A Landau-level droplet of eight bosons at L = 14 with Gaussian repulsion: bounds from smaller clusters

Eight bosons in the plane are restricted to one Landau level, with orbitals of angular momentum 0, 1, 2, … and total angular momentum L = 14, which leaves 116 states. A pair of relative angular momentum m (even) has the energy V_m = (3/4)^m, as for a Gaussian potential in the lowest level. Bound the least interaction energy E.

Bounds are rounded outwards (lower ones down, upper ones up), the certificate's constant down, and the first term of each S(x) up. Gaps come from the printed numbers.

The energy is Σ V_m n_m, where n_m ≥ 0 is the mean number of pairs with that m, so conditions on the n_m bound it from below. The m of the 28 pairs sum to 8/2 times the part of L that isn't in the centre of mass, so Σ m n_m ≤ 8·14/2 = 56, a mean m ≤ 2. The optimum, on the convex hull of V_m, is n₂ = 28, with V₂ = 9/16, so E ≥ 28·(9/16) → 15.750.

The guiding-centre structure factor at wave number √x is a mean square. Averaged over directions, that says S(x) = 4 exp(x/2) + Σ n_m L_m(x) ≥ 0, with Laguerre's L_m. With the first term rounded up, that optimum has S(1.5) ≈ 8.47 + 28·(−0.875) ≈ −16.0. Imposing it at 19 points up to x = 5 gives 16.996, at n₀ ≈ 6.51, n₂ ≈ 14.97 and n₄ ≈ 6.51 (rounded afterwards). The rounded certificate is V_m ≥ 0.9222 − 0.146 m + 0.0778 L_m(1.5) for m = 0, 2, …, 14, so E ≥ 28·0.9222 − 0.146·56 − 0.0778·8.47 ≥ 16.986. The unrounded certificate, which isn't printed, proves the stronger 16.996.

Clusters give another bound. Let e_k(M) be the least energy of k particles with angular momentum M. Any k of the eight have the same energy per pair as the whole, and a mean internal M ≤ 14(k − 1)/7, so the lower convex hull of e_k over all M ≤ 14 bounds that energy. Only M near the mean are listed, but the hull also takes in the others, bounded by diagonalization or by the hull for k − 1.
k = 3, mean M ≤ 4: for M = 0 to 9, e₃ ≥ 3, 3, 2.3437, 2.0156, 1.9028, 1.6823, 1.3439, 1.3439, 1.166, 0.9005. The one internal state at M = 3 has (3 V₀ + 9 V₂)/4. The hull rests on M = 3 and 6, so E ≥ (28/3)·[(2/3)·2.0156 + (1/3)·1.3439] ≥ 16.722.
k = 4, mean M ≤ 6: for M = 1 to 11, e₄ ≥ 5.9999, 5.1249, 4.6874, 4.2499, 4.1953, 3.6659, 3.4028, 3.0797, 2.9514, 2.7458, 2.5475. The hull rests on M = 4 and 8, so E ≥ (28/6)·[(1/2)·4.2499 + (1/2)·3.0797] ≥ 17.102.
k = 5, mean M ≤ 8: for M = 3 to 13, e₅ ≥ 8.3593, 7.8124, 7.2656, 6.9985, 6.6182, 6.1297, 5.844, 5.4382, 5.2752, 4.9443, 4.6724. The hull rests on M = 8, so E ≥ (28/10)·6.1297 ≥ 17.163.
k = 6, mean M ≤ 10: for M = 5 to 14, e₆ ≥ 11.7187, 11.0624, 10.8675, 10.2195, 9.7292, 9.275, 8.9368, 8.4221, 8.3215, 7.8809. The hull rests on M = 10, so E ≥ (28/15)·9.275 ≥ 17.313.
k = 7, mean M ≤ 12: for M = 7 to 14, e₇ ≥ 15.6406, 15.3252, 14.7031, 14.0692, 13.6018, 13.0345, 12.634, 12.0487. The hull rests on M = 12, so E ≥ (28/21)·13.0345 ≥ 17.379.

From above, the best single configuration, in the orbitals 0¹ 2⁷ (exponents are occupations), has n₀, n₂, …, n₁₄ ≈ 11.38, 8.75, 7.88, 0, 0, 0, 0, 0 and, from all its unrounded n_m, E ≤ 18.789. Diagonalization gives 8.32, 12.12, 6.84, 0.70, 0.03, 0.0005, 4×10⁻⁶, 2×10⁻⁸ and E ≤ 17.425.
bound | largest matrix | E ≥ | gap/17.425 | time
pairs | 1 | 15.750 | 9.6% | –
pairs and S(x) | 1 | 16.996 | 2.5% | 2 ms
k = 3 | 12 | 16.722 | 4.0% | 10 ms
k = 4 | 27 | 17.102 | 1.9% | 10 ms
k = 5 | 57 | 17.163 | 1.5% | 20 ms
k = 6 | 90 | 17.313 | 0.64% | 20 ms
k = 7 | 105 | 17.379 | 0.26% | 20 ms

For L = 11 to 16, the best of these methods, rerun at each L, put E in [19.158, 19.217], [18.561, 18.637], [17.970, 18.095], [17.379, 17.425], [16.816, 16.980], [16.252, 16.308]. So it falls strictly on reaching L = 12, 13, 14, 15 and 16, where the lowest state can't be a centre-of-mass excitation.